Bounds from closed walks for the mass-imbalanced Hubbard model on a chain with four-rings and five sites per cell at n = 1

Spin-½ electrons move on an infinite one-dimensional lattice with sites A, B, C, D and E in each cell. Each cell's bonds, with the far end's cell offset in brackets, are of four types:
  α: A–C, with t↑ = 1, t↓ = 0.2
  β: A–D, D–A(1), with t↑ = 1, t↓ = 0.2
  γ: C–E, B–C(1), with t↑ = 1, t↓ = 0.2
  δ: B–D, D–E, with t↑ = 2, t↓ = 0.4
Coordination numbers are 3 for A and C, 2 for B and E, and 4 for D.

  H = Σ_bonds [−t↑ T↑_ij − t↓ T↓_ij] + Σ_sites U d_i,

with T↑_ij = c†_i↑ c_j↑ + h.c., T↓_ij = c†_i↓ c_j↓ + h.c., n_i = n_i↑ + n_i↓ and d_i = n_i↑ n_i↓. Here U = 4. There is n = 1 electron per site, with any magnetization, and e is the ground-state energy per site. What do closed walks prove about e and ⟨d⟩?

Bounds are rounded outwards (lower ones down, upper ones up). Gaps come from the printed bounds, as does the percentage after “at least”, which is rounded down.

The Langer–Mattis bound. The lattice is bipartite, with A, B and E on one side and C and D on the other, so averaging over particle–hole conjugation makes every ⟨n_iσ⟩ = ½. Then b_iσ = (2n_i,−σ − 1)c_iσ has {b, b†} = 1 and ⟨{c, b†}⟩ = 0, so c and b obey Pauli's principle as two orbitals would. Since d = (c†b + b†c)/4 + n_σ/2, H is quadratic in them apart from U/4 per site, and a level ε of the spin-up hopping matrix gives the block [[ε, 5/6], [5/6, 0]] for spin up and 0.2 times that for spin down, with U shared in the ratio of the hoppings. Filling the negative levels gives
  e ≥ 1 − avg √(0.36ε² + 1),
where avg is the mean over that matrix's spectrum. Freezing the down spins on either sublattice, with equal probability, puts the up spins in a staggered potential ±2, so
  e ≤ 1 − avg √(0.25ε² + 1).

At wave number k the levels solve ε⁵ − (13 + 2 cos k)ε³ + (12 − 12 cos k)ε = 0. Let w count the walks of j steps to each site, weighted by the product of their t. Then Σw², averaged over the start, is M_2j = avg ε^2j.
  From A, by j:
    1: 1 on D(−1), C, D. Σw² = 3.
    2: 3 on B(−1), A, E; 2 on E(−1), B; 1 on A(−1), A(1). Σw² = 37.
    3: 14 on D(−1), D; 9 on C; 3 on C(−1), C(1); 1 on D(−2), D(1). Σw² = 493.
    4: 37 on B(−1), A, E; 31 on E(−1), B; 18 on A(−1), A(1); 5 on B(−2), E(1); 2 on E(−2), B(1); 1 on A(−2), A(2). Σw² = 6737.
    5: 191 on D(−1), D; 111 on C; 54 on C(−1), C(1); 33 on D(−2), D(1); 3 on C(−2), C(2); 1 on D(−3), D(2). Σw² = 93313.
  From B (and likewise E), by j:
    1: 2 on D; 1 on C(1). Σw² = 5.
    2: 5 on B; 4 on E; 3 on A(1); 2 on A; 1 on E(1). Σw² = 55.
    3: 23 on D; 9 on C(1); 6 on C; 5 on D(1); 2 on D(−1). Σw² = 675.
    4: 55 on B; 52 on E; 37 on A(1); 31 on A; 19 on E(1); 10 on B(−1), B(1); 5 on A(2); 4 on E(−1); 2 on A(−1). Σw² = 8665.
    5: 282 on D; 111 on C(1); 100 on D(1); 93 on C; 61 on D(−1); 15 on C(2); 6 on C(−1); 5 on D(2); 2 on D(−2). Σw² = 114505.
  From C, by j:
    1: 1 on B(−1), A, E. Σw² = 3.
    2: 3 on D(−1), C, D. Σw² = 27.
    3: 9 on B(−1), A, E; 6 on E(−1), B; 3 on A(−1), A(1). Σw² = 333.
    4: 42 on D(−1), D; 27 on C; 9 on C(−1), C(1); 3 on D(−2), D(1). Σw² = 4437.
    5: 111 on B(−1), A, E; 93 on E(−1), B; 54 on A(−1), A(1); 15 on B(−2), E(1); 6 on E(−2), B(1); 3 on A(−2), A(2). Σw² = 60633.
    6: 573 on D(−1), D; 333 on C; 162 on C(−1), C(1); 99 on D(−2), D(1); 9 on C(−2), C(2); 3 on D(−3), D(2). Σw² = 839817.
  From D, by j:
    1: 2 on B, E; 1 on A, A(1). Σw² = 10.
    2: 10 on D; 3 on C, C(1); 1 on D(−1), D(1). Σw² = 120.
    3: 23 on B, E; 14 on A, A(1); 5 on B(−1), E(1); 2 on E(−1), B(1); 1 on A(−1), A(2). Σw² = 1510.
    4: 120 on D; 42 on C, C(1); 29 on D(−1), D(1); 3 on C(−1), C(2); 1 on D(−2), D(2). Σw² = 19630.
    5: 282 on B, E; 191 on A, A(1); 100 on B(−1), E(1); 61 on E(−1), B(1); 33 on A(−1), A(2); 5 on B(−2), E(2); 2 on E(−2), B(2); 1 on A(−2), A(3). Σw² = 261690.
Carried on to j = 6, this gives M_2 = (3 + 2 × 5 + 3 + 10)/5 = 5.2, M_4 = (37 + 2 × 55 + 27 + 120)/5 = 58.8, M_6 = (493 + 2 × 675 + 333 + 1510)/5 = 737.2, M_8 = (6737 + 2 × 8665 + 4437 + 19630)/5 = 9626.8, M_10 = 128929.2 and M_12 = 1758814.8.

In x = ε², the square root has negative even derivatives and positive odd ones. So Gauss's quadrature overestimates its mean, and Radau's, with an extra node at x = 0, underestimates it.
  One Gauss node, at M_2: e ≥ 1 − √(0.36 × 5.2 + 1) ≥ −0.6947.
  One Radau node, at M_4/M_2 = 147/13 with weight M_2²/M_4 = 338/735: 1 − (397/735) × 1 − (338/735)√(0.25 × 147/13 + 1) gives e ≤ −0.4397.
More nodes are zeros of the orthogonal polynomials P_(j+1) = εP_j − a_j P_(j−1), with a_j = 5.2, 397/65, 11750/5161, 79612/18659, 320776/71957, ≈3.6623. Numbers marked ≈ are rounded from exact fractions, which the later steps use. Each sum is of weight × square root, and its bound is certified from unrounded values.
  Gauss, to M_6: 397x² − 5393x + 4700 = 0 at 0.93599 and 12.64839; 0.63594 × 1.15627 + 0.36406 × 2.35657 ≈ 1.59325, so e ≥ −0.5933.
  Radau, to M_8: 47x² − 839x + 2824 = 0 at 4.50060 and 13.35046; 0.43371 × 1.00000 + 0.26670 × 1.45779 + 0.29959 × 2.08269 ≈ 1.44646, so e ≤ −0.4464.
  Gauss, to M_10: 1531x³ − 34155x² + 184704x − 80800 = 0 at 0.47897, 7.92331 and 13.90667; 0.55493 × 1.08279 + 0.20979 × 1.96275 + 0.23528 × 2.45080 ≈ 1.58926, so e ≥ −0.5893.
  Radau, to M_12: 3232x³ − 83939x² + 601211x − 881768 = 0 at 1.96491, 9.71671 and 14.28960; 0.34981 × 1.00000 + 0.25377 × 1.22116 + 0.21066 × 1.85180 + 0.18576 × 2.13832 ≈ 1.44702, so e ≤ −0.4470.
Walks of 16, 24 or 32 steps give −0.5888 ≤ e ≤ −0.4470, in <0.1 s. By Radau's rule the lower formula is at most −0.5887.

Anderson's bound instead spreads one cell of H − μN over equivalent terms of an operator h on the sites B0 D0 A1 C1 D1 E1, numbered from 1, and takes its lowest level over all particle numbers. Sites are named by position, so B1 is site B of cell 1. The best weights, at μ = 2, round to
  h = −0.2 T↓_34 − 0.4(T↓_23 + T↓_35)/2 − 0.4(T↓_14 + T↓_46)/2 − 0.8(T↓_12 + T↓_56)/2 − T↑_34 − 2(T↑_23 + T↑_35)/2 − 2(T↑_14 + T↑_46)/2 − 4(T↑_12 + T↑_56)/2 + 4 d_3 + 8(d_1 + d_6)/2 + 4 d_4 + 4(d_2 + d_5)/2 − 2 n_3 − 4(n_1 + n_6)/2 − 2 n_4 − 2(n_2 + n_5)/2.
With 0, 1, 2, … electrons the lowest levels are about 0.00, −4.72, −8.28, −10.28, −11.95, −12.63, −13.336, −12.63, −11.95, −10.28, −8.28, −4.72, 0.00. The proved minimum gives e ≥ [−13.3362 + 2 × 5]/5 ≥ −0.6673.
Below, U varies, and the best bounds' gap is relative to |upper bound|. The upper bound is the better of the frozen state and a staggered Fermi sea.
U | Langer–Mattis | cluster | upper bound | gap
1 | −0.8873 | −1.0214 | −0.8254 | 7.5%
2 | −0.7638 | −0.8782 | −0.6424 | 19%
4 | −0.5888 | −0.6673 | −0.4470 | 32%
8 | −0.3888 | −0.4287 | −0.2827 | 38%
16 | −0.2209 | −0.2382 | −0.1559 | 42%
The cluster is better in no row. At large U the two formulas tend to −3.744/|U| and −2.6/|U|.

At U = 4, a matrix-product state of bond dimension 100 improves the upper bound to −0.5077, so at least 42% of the gap between the two 32-step bounds lies on the upper side. Thus −0.5888 ≤ e ≤ −0.5077. The lower bound comes from walks of 32 steps, by a separate certificate that is not shown. Since e is concave in U with slope ⟨d⟩, the chord to U = 8 gives ⟨d⟩ ≥ (−0.3888 + 0.5077)/4 ≥ 0.029, and that to U = 1 gives ⟨d⟩ ≤ (−0.5077 + 0.8873)/3 ≤ 0.127. Uncertified, the lower formula's slope is 0.071, and the best trial state has 0.074.